Lehmann's bounds on three ¹Σ⁺ levels of NeH⁹⁺ at R = 0.6 bohr

Two electrons move in the continuum around fixed nuclei: Ne and H are a distance R apart, where R = 0.6. In atomic units Ĥ = h₁ + h₂ + 1/r₁₂, with h = −∇²/2 − 10/r_Ne − 1/r_H. Energies omit the nuclear repulsion, 10/0.6 ≈ 16.667. The point group is C∞v, of whose rotations about the z axis only multiples of 45° are used to sort the states. In the sector ¹Σ⁺ (totally symmetric), the levels are E₀ ≤ E₁ ≤ …, with each multiplet counted once. Enclose the lowest few together.

Energy bounds are rounded outwards (lower ones and ρ down, upper ones up), and certified gaps are rounded up. Heights above E₀ and their percentages come from the printed bounds.

The states of h below −5.4 are counted by the eigenvalues above 1 of its Birman–Schwinger kernel. Expanding that in 1300 Sturmians, with a bound on the rest, shows that eigenvalue number 15 is at most 0.858, so there are only 14: 6×σ + 3×π + δ. Gaussian orbitals |i⟩ approximate those, and 5×σ + 3×π + δ more, marked °, allow for correlation. Bounds on their residuals prove h ≥ Σ eᵢ|i⟩⟨i| − 5.4(1 − P), where P projects on all 27. These are the main ones used below, with their radius about the centre of charge, their mean inverse distance from each kind of centre (which shows where they sit) and their e:

orbital | √⟨r²⟩ | ⟨1/r_Ne⟩ | ⟨1/r_H⟩ | e
1σ | 0.181 | 10.00 | 1.67 | −51.672
2σ | 0.543 | 2.52 | 2.62 | −14.967
3σ | 0.631 | 2.54 | 1.08 | −13.575
4σ | 1.0 | 1.32 | 1.72 | −7.118
5σ | 1.2 | 1.16 | 1.15 | −6.648
6σ | 1.4 | 1.15 | 0.67 | −6.216
7σ° | 1.0 | 1.96 | 1.60 | −2.090

Without repulsion a configuration has its bare energy, the sum of its e. A state with an electron outside P is only known to lie above −51.672 − 5.4 = −57.072, a ceiling on every bound from these orbitals. Bazley's projection restores part of the repulsion: by Cauchy–Schwarz, 1/r₁₂ is at least the operator that is (Q r₁₂ Q)⁻¹ on a set Q of configurations and 0 elsewhere, so that replacement lowers every level.

Alone in Q, a configuration is lifted by 1/⟨r₁₂⟩, which is less than its true ⟨1/r₁₂⟩, while the others stay at their bare energies. The lowest few are:

sector | configuration | bare | ⟨r₁₂⟩ | bare + 1/⟨r₁₂⟩ | ⟨1/r₁₂⟩
¹Σ⁺ | (1σ)² | −51.672 − 51.672 = −103.344 | 0.2188 | −98.77 | 6.25
¹Σ⁺ | 1σ 2σ | −51.672 − 14.967 = −66.639 | 0.5385 | −64.78 | 2.52
¹Σ⁺ | 1σ 3σ | −51.672 − 13.575 = −65.247 | 0.5720 | −63.50 | 2.45
¹Σ⁺ | 1σ 4σ | −51.672 − 7.118 = −58.790 | 0.9754 | −57.76 | 1.33
¹Σ⁺ | 1σ 5σ | −51.672 − 6.648 = −58.320 | 1.167 | −57.46 | 1.15
¹Σ⁺ | 1σ 6σ | −51.672 − 6.216 = −57.888 | 1.269 | −57.10 | 1.12
¹Σ⁺ | 1σ 7σ° | −51.672 − 2.090 = −53.762 | 0.8595 | −52.60 | 1.98

That projection supplies a ρ ≤ Eₙ. Take the lowest n Ritz functions ψ of K correlated Gaussians, with upper bounds λ and residuals r = (Ĥ − λ)ψ. If their matrix of (Ĥ − x)(Ĥ − ρ) has k negative eigenvalues, then at least k levels lie between x and ρ, so Eₙ₋ₖ > x. That is Lehmann's bound. Even with half its kinetic energy, h is certified to stay above −104. So with T the electrons' kinetic energy and any s > 0, Ĥ + c ≥ (T + s)/2 for c = 208 + s/2. Dividing the product by Ĥ + c gives a weighted bound, in which (ρ + c)μ takes the place of ‖r‖² when x is near λ, for a certified μ ≥ 2⟨r|(T + s)⁻¹|r⟩. For comparison, "one by one" estimates the gap from applying that to single functions from the top down, each taking as its ρ the better of the result for the level above and Bazley's bound on it.

¹Σ⁺ has 11·12/2 (σ⊗σ) + 6·7/2 (π⊗π) + 2·3/2 (δ⊗δ) = 90 configurations. With Q made from the lowest orbitals:

orbitals | size of Q | E₀ ≥ | E₁ ≥ | E₂ ≥ | E₃ ≥
1 | 1 | −98.773 | −66.639 | −65.247 | −58.790
2 | 3 | −98.715 | −65.247 | −64.753 | −58.790
4 | 4 | −98.705 | −65.247 | −64.746 | −58.790
5 | 7 | −98.620 | −64.746 | −63.422 | −58.790
8 | 13 | −98.614 | −64.707 | −63.414 | −58.320
14 | 28 | −98.576 | −64.653 | −63.335 | −57.734
19 | 56 | −98.385 | −64.496 | −63.158 | −57.592
27 | 90 | −97.684 | −64.327 | −62.988 | −57.561

Take n = 3, ρ = −57.57, s = 50 and c = 233. In brackets is each Ritz value's gap to its weighted lower bound, with both rounded outwards:

K | λ₀ | λ₁ | λ₂ | seconds
12 | −96.977 (3.099) | −63.612 (30.913) | −62.359 (26.190) | 0.3
24 | −97.211 (0.386) | −64.149 (5.462) | −62.846 (3.772) | 0.7
48 | −97.242 (0.027) | −64.236 (0.583) | −62.903 (0.459) | 1.7
96 | −97.2442 (0.0032) | −64.245 (0.052) | −62.909 (0.039) | 4.5
192 | −97.24448 (0.00033) | −64.2465 (0.0080) | −62.9101 (0.0064) | 14
384 | −97.244511 (0.000042) | −64.24661 (0.00095) | −62.91023 (0.00095) | 57

At K = 384, the certified gaps compare with the estimates from the matrix's diagonal alone:

level | ‖r‖²/(ρ − λ) | unweighted gap | μ(ρ + c)/(ρ − λ) | weighted gap | one by one
E₀ | 50.4/39.674511 ≈ 1.3 | 1.3 | 9.07×10⁻⁶·175.43/39.674511 ≈ 4.0×10⁻⁵ | 0.000042 | 4.6×10⁻⁵
E₁ | 51.7/6.67661 ≈ 7.7 | 8.5 | 3.59×10⁻⁵·175.43/6.67661 ≈ 0.00094 | 0.00095 | 0.0046
E₂ | 52.4/5.34023 ≈ 9.8 | 9.1 | 2.85×10⁻⁵·175.43/5.34023 ≈ 0.00094 | 0.00095 | 0.00094

level | leading configurations (uncertified) | best enclosure | height above E₀
E₀ | (1σ)² over 99% | [−97.244553, −97.244511] | —
E₁ | 1σ 2σ 98% | [−64.24756, −64.24661] | [32.996951, 32.997943] (±0.0015%)
E₂ | 1σ 3σ 98% | [−62.91118, −62.91023] | [34.333331, 34.334323] (±0.0014%)